Bosons at fillings 1, 3/2 and 10 of the lowest Landau level, with softened Coulomb repulsion

Spinless bosons on the infinite plane are confined to the lowest Landau level, with ν particles per flux quantum. Lengths are in magnetic lengths. The Coulomb law is softened over a length 0.6. The pair potential is v(r) = 1/√(r² + 0.36), with transform v̂(k) = 2π exp(−0.6k)/k. We bound ε, the least interaction energy per particle less the uniform mean field, in this projected model.

Bounds are rounded outwards: lower ones and their terms down, and upper ones (the trial states' energies) up. Gaps and percentages come from the printed numbers.

The guiding centres Rⱼ have a structure factor s = ⟨|Σⱼ exp(ik·Rⱼ)|²⟩/N ≥ 0, averaged over angles and without the mean density's peak. Write x = k² and [f] = ∫s f exp(−x/2) dx. A particle has on average aₘ = 2ν − 2(−1)ᵐ + [Lₘ] ≥ 0 partners of relative angular momentum m, with Laguerre's Lₘ(x). The statistics make aₘ = 0 for odd m. With U = v̂/(4π), ε = ε₀ + [U]/2, where ε₀ = −½∫U exp(−x/2) dx = −0.4116, rounded down. Since s ≥ 0, any W ≤ U has [W] ≤ [U]. A certificate is a W whose moment the constraints bound from below. Interval arithmetic proves each inequality for all x > 0.

ν = 1.
W = −0.0111L₁ + 0.0031L₃ + 0.002L₄ + 0.0008L₅ = −0.0052 − 0.0102x + 0.0293x²/2 − 0.0191x³/6 + 0.006x⁴/24 − 0.0008x⁵/120 ≤ U

x | 0.5 | 1 | 2 | 4 | 6.5 | 10 | 14
U | 0.4626 | 0.2744 | 0.1513 | 0.0753 | 0.0425 | 0.0237 | 0.0142
W | −0.0070 | −0.0037 | 0.0113 | 0.0418 | 0.0422 | 0.0078 | 0.0068

So [W] = 0.0184 + 0.0104ν + 0.002a₄, and ε ≥ −0.4116 + 0.0144 = −0.3972.

ν = 3/2.
W = −0.0106L₁ + 0.0028L₃ + 0.0017L₄ + 0.0006L₅ = −0.0055 − 0.0076x + 0.0246x²/2 − 0.0156x³/6 + 0.0047x⁴/24 − 0.0006x⁵/120 ≤ U

x | 0.5 | 1 | 2 | 4 | 6.7 | 10 | 14.5
U | 0.4626 | 0.2744 | 0.1513 | 0.0753 | 0.0409 | 0.0237 | 0.0134
W | −0.0065 | −0.0032 | 0.0107 | 0.0395 | 0.0409 | 0.0068 | −0.0041

So [W] = 0.0178 + 0.011ν + 0.0017a₄, and ε ≥ −0.4116 + 0.0171 = −0.3945.

ν = 10.
W = −0.0073L₁ + 0.0017L₃ = −0.0056 + 0.0022x + 0.0051x²/2 − 0.0017x³/6 ≤ U

x | 0.5 | 1 | 2 | 4 | 7.4 | 10 | 15
U | 0.4626 | 0.2744 | 0.1513 | 0.0753 | 0.0359 | 0.0237 | 0.0126
W | −0.0039 | −0.0011 | 0.0067 | 0.0259 | 0.0355 | −0.0119 | −0.3551

So [W] = 0.0112 + 0.0112ν, and ε ≥ −0.4116 + 0.0616 = −0.3500.

From above, a condensate with one vortex in each cell of area 2π has ε = νΣU(G²) exp(−G²/2), over nonzero reciprocal vectors. The triangular lattice's first shells, of six each, have G² = 4π/√3 times 1, 3 and 4, where U = 0.03688, 0.006522 and 0.003663. The table sums all shells, unrounded.

State | ν = 1 | ν = 3/2 | ν = 10
triangular vortex lattice | 0.006 | 0.009 | 0.059
square vortex lattice | 0.008 | 0.012 | 0.078

Optimized lower bounds follow, first from the pair constraints up to a given m, and last with one group of them left out.

Constraints | ν = 1 | ν = 3/2 | ν = 10 | Time
s ≥ 0 alone | −0.412 | −0.412 | −0.412 | –
m ≤ 1 | −0.412 | −0.412 | −0.412 | 0.02 s
m ≤ 3 | −0.401 | −0.398 | −0.350 | 0.03 s
m ≤ 5 | −0.397 | −0.395 | −0.345 | 0.04 s
m ≤ 7 | −0.397 | −0.395 | −0.345 | 0.05 s
m ≤ 11 | −0.397 | −0.394 | −0.345 | 0.05 s
m ≤ 15 | −0.397 | −0.394 | −0.344 | 0.07 s
m ≤ 19 | −0.397 | −0.394 | −0.344 | 0.08 s
m ≤ 19 without the statistics' zeros | −0.412 | −0.412 | −0.412 | –
m ≤ 19 without aₘ ≥ 0 | −0.400 | −0.397 | −0.347 | –

With gaps relative to |ε₀|:
At ν = 1, −0.397 ≤ ε ≤ 0.006 (98%).
At ν = 3/2, −0.394 ≤ ε ≤ 0.009 (98%).
At ν = 10, −0.344 ≤ ε ≤ 0.059 (98%).

The first amplitudes at the relaxations' optima are uncertified, and 0 means under 0.0005.

m | 0 | 2 | 4 | 6
pseudopotential Vₘ | 0.651 | 0.323 | 0.239 | 0.198
ν = 1: aₘ with pair constraints | 0.72 | 7.38 | 0 | 4.36
in the best trial state | 2.32 | 6.13 | 0 | 8.57
ν = 3/2: aₘ with pair constraints | 1.87 | 10.47 | 0 | 8.32
in the best trial state | 3.48 | 9.20 | 0 | 12.86
ν = 10: aₘ with pair constraints | 21.58 | 62.65 | 0 | 80.26
in the best trial state | 23.19 | 61.31 | 0 | 85.71